Spectral gap of a quantum graph with 13 vertices and 18 wires

The wires are AB, AF, AK, BC, BE, BG, CF, CL, DE, DG, EH, EJ, FI, GJ, IM of length 1; BD, HI, HJ of length 3. The Hamiltonian is −d²/dx², with ψ continuous and outgoing slopes that add up to zero at each vertex, so λ₁ = 0. Bound the gap λ₂. Which wire's length matters most?

Bounds are rounded outwards (lower ones down, upper ones up). Percentages and ratios come from the printed bounds.

Cutting AK, CL or IM disconnects the graph, so rearrangement compares it only with an interval of the same length 24 (Nicaise): λ₂ ≥ π²/576 ≥ 0.0171.

From above, take ψ linear on each wire, with A = 5, B = −1, C = 5, D = −6, E = −5, F = 8, G = −5, H = −3, I = 10, J = −7, K = 6, L = 6, M = 12.

wire | ℓ | ∫ψ′² | ∫ψ | ∫ψ²
AB | 1 | 36 | 2 | 7
AF | 1 | 9 | 13/2 | 43
AK | 1 | 1 | 11/2 | 91/3
BC | 1 | 36 | 2 | 7
BD | 3 | 25/3 | −21/2 | 43
BE | 1 | 16 | −3 | 31/3
BG | 1 | 16 | −3 | 31/3
CF | 1 | 9 | 13/2 | 43
CL | 1 | 1 | 11/2 | 91/3
DE | 1 | 1 | −11/2 | 91/3
DG | 1 | 1 | −11/2 | 91/3
EH | 1 | 4 | −4 | 49/3
EJ | 1 | 4 | −6 | 109/3
FI | 1 | 4 | 9 | 244/3
GJ | 1 | 4 | −6 | 109/3
HI | 3 | 169/3 | 21/2 | 79
HJ | 3 | 16/3 | −15 | 79
IM | 1 | 4 | 11 | 364/3
all | 24 | 216 | 0 | 2204/3

Its mean is zero, so λ₂ ≤ 216/(2204/3) = 162/551 ≤ 0.2941.

On all such functions, ∫ψ′² − 0.27∫ψ² has the diagonal (2.73, 3.703, 2.73, 1.883, 3.64, 2.73, 2.73, 1.037, 1.883, 1.883, 0.91, 0.91, 0.91) and the off-diagonals −1.045 for ℓ = 1 and −0.4683 for ℓ = 3. Of its pivots 2.73, 3.30, 2.40, 1.81, 2.45, 1.64, 0.772, 0.166, −3.08, 13.1, 0.383, 0.340, 0.092, one is negative, so these functions' gap exceeds 0.27. The rest of a general ψ vanishes at the vertices, adds its energy without a cross term, and costs at least π²/9. By Cauchy–Schwarz, 1/λ₂ ≤ 1/0.27 + 9/π², so λ₂ ≥ 0.2166. Dividing the wires into equal elements, the same two arguments give:

length | nodes | lower | upper | width/upper | time
1 | 19 | 0.2700 | 0.2777 | 2.8% | 1 ms
1/2 | 43 | 0.2711 | 0.2731 | 0.73% | 2 ms
1/4 | 91 | 0.27140 | 0.27188 | 0.18% | 5 ms
1/8 | 187 | 0.27147 | 0.27159 | 0.044% | 20 ms

On a wire of length ℓ, a solution of energy k² is fixed by its end values, which allows an exact count. The number of levels below k² is Σ⌊kℓ/π⌋ plus the number of negative Gaussian pivots of the vertex matrix with diagonal Σ cot kℓ and off-diagonals −1/sin kℓ.

Here every kℓ is below π, so only the pivots count.

k | pivots, A to M | count
0.52104 | 5.23, 6.20, 4.58, 3.31, 4.52, 3.09, 0.977, −0.710, 8.39, 12.7, 0.676, 0.548, 9.4×10⁻⁵ | 1
0.52105 | 5.23, 6.20, 4.58, 3.31, 4.52, 3.09, 0.977, −0.710, 8.38, 12.7, 0.676, 0.547, −1.6×10⁻⁵ | 2

The count alone gives 0.271482 ≤ λ₂ ≤ 0.271494, and its lower bound is 16 times the first one.

Shortening a wire cannot lower λ₂. Here each in turn loses a length of 1/2.

wire | trial ψ at its vertices | new λ₂ ≥ | new λ₂ ≤ | change of midpoint
HI | −3, 10 | 0.29282 | 0.29283 | +7.9%
AB | 5, −1 | 0.29315 | 0.29316 | +8.0%
BC | −1, 5 | 0.29315 | 0.29316 | +8.0%
BD | −1, −6 | 0.27694 | 0.27695 | +2.0%
BE | −1, −5 | 0.28143 | 0.28144 | +3.7%
BG | −1, −5 | 0.28546 | 0.28547 | +5.1%
HJ | −3, −7 | 0.27871 | 0.27872 | +2.7%
AF | 5, 8 | 0.28492 | 0.28493 | +4.9%
CF | 5, 8 | 0.28492 | 0.28493 | +4.9%
EH | −5, −3 | 0.27599 | 0.27601 | +1.7%
EJ | −5, −7 | 0.27881 | 0.27882 | +2.7%
FI | 8, 10 | 0.29018 | 0.29019 | +6.9%
GJ | −5, −7 | 0.27822 | 0.27823 | +2.5%
IM | 10, 12 | 0.29318 | 0.29319 | +8.0%
AK | 5, 6 | 0.27511 | 0.27512 | +1.3%
CL | 5, 6 | 0.27511 | 0.27512 | +1.3%
DE | −6, −5 | 0.27705 | 0.27706 | +2.1%
DG | −6, −5 | 0.27693 | 0.27694 | +2.0%

Among these, the largest rise is 8.0%, for IM.